Moment hierarchy for the spin-3/2 Heisenberg model on the J₁–J₂ diamond lattice, J = (1, 0.4)

Spins 3/2 sit on the infinite J₁–J₂ diamond lattice. Its 3D cell has two sites (A1, A2), and A2(1,0,0) is A2 shifted by (1,0,0) cells. Each cell's 16 bonds form two symmetry classes:
class 1, J₁ = 1: A1–A2, A1–A2(1,0,0), A1–A2(0,1,0), A1–A2(0,0,−1) (first neighbours, making a connected net)
class 2, J₂ = 0.4: A1–A1(1,0,0), A1–A1(0,1,0), A1–A1(0,0,1), A1–A1(1,−1,0), A1–A1(1,0,1), A1–A1(0,1,1), A2–A2(1,0,0), A2–A2(0,1,0), A2–A2(0,0,1), A2–A2(1,−1,0), A2–A2(1,0,1), A2–A2(0,1,1) (second neighbours, making separate nets)
H = Σ J Sᵢ·Sⱼ counts each bond once, with ħ = 1. Bound the ground-state energy per site, e.

Bounds and proved ranges are rounded outwards (lower ends down, upper ends up). Gaps and percentages come from the printed numbers.

Let c₁, c₂ be the means of ⟨S·S⟩ over each class. Then e = 2c₁ + 2.4 c₂. Adding angular momenta shows 4c₁ ≥ −21/2 on a four-arm star (A1, A2, A2(1,0,0), A2(0,1,0), A2(0,0,−1)) and 4c₁ + 6c₂ ≥ −9 on a 5-site simplex (A1, A2, A1(−1,0,0), A1(0,−1,0), A1(0,0,1)). Multiplying by 0.1 and 0.4 and summing gives e ≥ −4.6500.

Any state bounds e from above. These repeat a unit along the given cell vectors, perhaps with commuting or disjoint gates on top, so that interval arithmetic can evaluate them on the infinite lattice.
optimized unit | repeated by | e ≤
18 unentangled spins | (2,−1,0) (1,2,1) (1,0,2) | −2.5024
eight spins with 64 commuting gates exp(−iθSᶻSᶻ), one a bond, in local axes | (1,0,0) (1,−2,0) (0,1,2) | −2.8613
two 8-site clusters | (2,−1,0) (1,0,2) (0,2,0) | −2.7417
two 8-site clusters joined by seven 2-site gates | (2,−1,0) (1,0,2) (0,2,0) | −2.8190

The matrix ⟨P†Q⟩ over any list of operators is positive semidefinite in every state. A ground state averaged over symmetries keeps its energy, so entries can be equated under translations and 48 point operations, and many vanish or coincide by spin symmetries and time reversal. Optimizing over the remaining entries, or moments, is a semidefinite program, whose dual certificate is verified in interval arithmetic. The list is centred on A1, with 1 included, and reach is the sum of an operator's sites' distances from the centre, in bonds. For example, with A1, A2, A1(1,0,0) as sites 0 to 2, the matrix's real part, summed over components, includes
P \ Q | S₀ | S₁ | S₂ | iS₀×S₁ | iS₀×S₂
S₀ | 15/4 | c₁ | c₂ | −c₁ | −c₂
S₁ | c₁ | 15/4 | ⟨S₁·S₂⟩ | c₁ | 0
S₂ | c₂ | ⟨S₁·S₂⟩ | 15/4 | 0 | c₂
iS₀×S₁ | −c₁ | c₁ | 0 | 225/16 − c₁ − ⟨(S₀·S₁)²⟩ | (15/4)⟨S₁·S₂⟩ − Re⟨(S₀·S₁)(S₀·S₂)⟩
iS₀×S₂ | −c₂ | 0 | c₂ | (15/4)⟨S₁·S₂⟩ − Re⟨(S₀·S₁)(S₀·S₂)⟩ | 225/16 − c₂ − ⟨(S₀·S₂)²⟩

rung | operators added (how many) | moments | e ≥ | relative gap to −2.8613 | uncertified c₁, c₂ | seconds
1 | Sᵢ to reach 1 (17) | 7 | −4.1719 | 46% | −1.17, −0.76 | <0.1
2 | Sᵢ·Sⱼ on bonds to reach 2 (58) | 72 | −4.1719 | 46% | −1.17, −0.76 | <0.1
3 | Sᵢ×Sⱼ on bonds to reach 2 (58) | 152 | −3.6250 | 27% | −0.96, −0.71 | 0.1
4 | rank-2 SᵢSⱼ on bonds to reach 2 (58) | 152 | −3.6250 | 27% | −0.96, −0.71 | 0.1
5 | products of spins two steps apart to reach 2 (432) | 1204 | −3.4128 | 19% | −1.16, −0.46 | 4
6 | Sᵢ to reach 3 (239); Sᵢ·Sⱼ on bonds to reach 3 (214); rank-2 SᵢSⱼ on bonds to reach 3 (214) | 2753 | −3.3255 | 16% | −1.12, −0.46 | 22
Rank 2 is the symmetric traceless part of the tensor product, and pairs two steps apart get all three products. The levels of a 5-site simplex require 4c₁ + 6c₂ ≥ −9, but rungs 1 and 2 have −9.24 and −9.24. Rung 3 has −8.10.

Starting from rung 5's −3.4128, each group of operators is either dropped or extended by one shell, and the extensions' gains were used to choose rung 6:
operators | e ≥ if dropped | next reach (how many) | moments | e ≥ if extended
Sᵢ | −4.0442 | 2 (83) | 1204 | −3.3871
Sᵢ·Sⱼ on bonds | −3.5976 | 3 (214) | 1716 | −3.4128
Sᵢ×Sⱼ on bonds | −3.7415 | 3 (214) | 2207 | −3.4128
rank-2 SᵢSⱼ on bonds | −3.4129 | 3 (214) | 2703 | −3.4128
products of spins two steps apart | −3.6250 | not run | – | –
Dropping Sᵢ costs most, 0.6314 or 114% of that rung's gap. Of the extensions that were run, that of Sᵢ gains most, 0.0257 or 4.7% of that rung's gap.

Rung 6 raises the −4.6500 worked out above to −3.3255, with a separate certificate that isn't printed. So −3.3255 ≤ e ≤ −2.8613, which is 0.3589 to 0.8231 below the unentangled state's −2.5024. Minimizing and maximizing a mean under rung 5 and e ≤ −2.8613 bounds it too.
symmetry-averaged mean | rung 6, uncertified | best trial state | proved range
c₁ | −1.116 | −0.980 | −1.803 to −0.340
c₂ | −0.456 | −0.376 | −0.909 to 0.311
S·S on A1–A2(1,1,0) (2 steps) | 0.547 | not run | −0.176 to 1.264
S·S on A1–A1(1,1,1) (2 steps) | 0.104 | not run | −2.492 to 2.162
S·S on A1–A2(1,1,−1) (3 steps) | −0.083 | not run | ≥ −3.653
S·S on A1–A2(1,−1,1) (3 steps) | −0.602 | not run | −1.948 to 1.760

At other values of J₂, rung 5 and a state with commuting gates, its repeating unit and angles chosen afresh for each row, give these bounds, beside the rung's uncertified means:
J₂ | e ≥ | e ≤ | relative gap | c₁ | c₂ | S·S on A1–A2(1,1,0)
−0.2 | −7.5646 | −7.4681 | 1.3% | −2.48 | 2.18 | −2.19
0 | −5.0078 | −4.8901 | 2.4% | −2.50 | 2.06 | −2.03
0.2 | −3.2367 | −2.7803 | 16% | −1.86 | 0.40 | 0.15
0.6 | −4.1683 | −3.5286 | 18% | −0.75 | −0.74 | 0.57
0.8 | −5.1244 | −4.3718 | 17% | −0.55 | −0.84 | 0.48
1.2 | −7.2252 | −6.2315 | 16% | −0.37 | −0.90 | 0.34